Onsager's bound with moving nuclei: two of charge 6 and mass 10, with three of charge −1

In the 3D continuum and in atomic units, two particles of mass 10 and charge 6 and three of mass 1 and charge −1 interact by Coulomb forces alone. No exchange symmetry is imposed. Bound E, the bottom of the spectrum at zero total momentum.

Final and intermediate bounds are rounded outwards (lower ones down, upper ones up), with their coefficients rounded in the safe direction. Gaps come from the printed bounds.

1. Equal shares. Drop the repulsions, and let each particle split its kinetic energy equally among its attractive pairs. Each of the 6 pairs is a hydrogen atom, ak² − 6/r ≥ −36/(4a), where k is conjugate to r and a = 1/60 + 1/4 = 4/15. So E ≥ −216/(4·(4/15)) = −202.5.

2. Tuned shares. Write the momenta as Q/2 + uᵢ for the positive particles and −Q/3 + vⱼ for the negative ones, where Σ uᵢ = Σ vⱼ = 0. Let S = Σ uᵢ² and S′ = Σ vⱼ². The commutators of rᵢⱼ with uᵢ, −vⱼ and Q are 1/2, 2/3 and 1 times the canonical one. The kinetic energy is S/20 + S′/2 + 23Q²/120. Since (1/2)·0.224 + (2/3)·0.867 + 0.31 = 1, k = 0.224uᵢ − 0.867vⱼ + 0.31Q is conjugate to rᵢⱼ, and Σ k² ≤ 0.15053S + 1.5034S′ + 0.5766Q². With a = 0.332, aΣ k² is at most the kinetic energy, term by term, so E ≥ −216/(4·0.332) = −13500/83 ≥ −162.7.

3. Onsager's argument. Split 1/r = w + s with s = δ/(e^(δr) − 1). At wavenumber cδ, w's Fourier transform is proportional to 1/c² − Σ 2n/(n² + c²)², which is positive (Mathieu). So Σ qᵢqⱼw ≥ 0 with i = j included, and w(0) = δ/2. The w terms of all pairs are at least −(2·36 + 3)δ/4. Of the s terms keep only the attractions, with the last step's a and Hulthén's ak² − 6s ≥ −(6 − aδ)²/(4a):
E ≥ −6(6 − 0.332δ)²/(4·0.332) − 75δ/4 ≥ −162.7 − 3δ/4 − 0.498δ². No δ > 0 gains anything.

4. A trial state. Form two separate atoms. In a product of e^(−ζr) about a nucleus, the recoil's cross terms vanish, and the reduced mass is 10/11. Each pair repels by 5ζ/8.
With one particle attached, the energy 0.55ζ² − 6ζ is −180/11 at ζ = 60/11.
With two particles attached, the energy 1.1ζ² − 12ζ + 5ζ/8 is −41405/1408 at ζ = 455/88.
So E ≤ −180/11 − 41405/1408 ≤ −45.7.

Result: −162.7 ≤ E ≤ −45.7. Relative to the trial state's total binding, 45.7, the gaps are 343% (equal shares) and 256% (tuned shares).

Second case. Two particles of mass 50 and charge 6 and three of mass 1 and charge −1 interact by Coulomb forces alone.

1. Equal shares. Each of the 6 pairs is a hydrogen atom, ak² − 6/r ≥ −36/(4a), where k is conjugate to r and a = 1/300 + 1/4 = 19/75. So E ≥ −216/(4·(19/75)) = −4050/19 ≥ −213.2.

2. Tuned shares. The kinetic energy is S/100 + S′/2 + 103Q²/600. Since (1/2)·0.109 + (2/3)·0.941 + 1909/6000 = 1, k = 0.109uᵢ − 0.941vⱼ + (1909/6000)Q is conjugate to rᵢⱼ, and Σ k² ≤ 0.035643S + 1.7710S′ + 0.60739Q². With a = 0.280, aΣ k² is at most the kinetic energy, term by term, so E ≥ −216/(4·0.280) = −1350/7 ≥ −192.9.

3. Onsager's argument. The w terms of all pairs are at least −(2·36 + 3)δ/4.
E ≥ −6(6 − 0.280δ)²/(4·0.280) − 75δ/4 ≥ −192.9 − 3δ/4 − 0.42δ². No δ > 0 gains anything.

4. A trial state. Form two separate atoms. In a product of e^(−ζr) about a nucleus, the recoil's cross terms vanish, and the reduced mass is 50/51. Each pair repels by 5ζ/8.
With one particle attached, the energy 0.51ζ² − 6ζ is −300/17 at ζ = 100/17.
With two particles attached, the energy 1.02ζ² − 12ζ + 5ζ/8 is −207025/6528 at ζ = 2275/408.
So E ≤ −300/17 − 207025/6528 ≤ −49.3.

Result: −192.9 ≤ E ≤ −49.3. Relative to the trial state's total binding, 49.3, the gaps are 332% (equal shares) and 291% (tuned shares).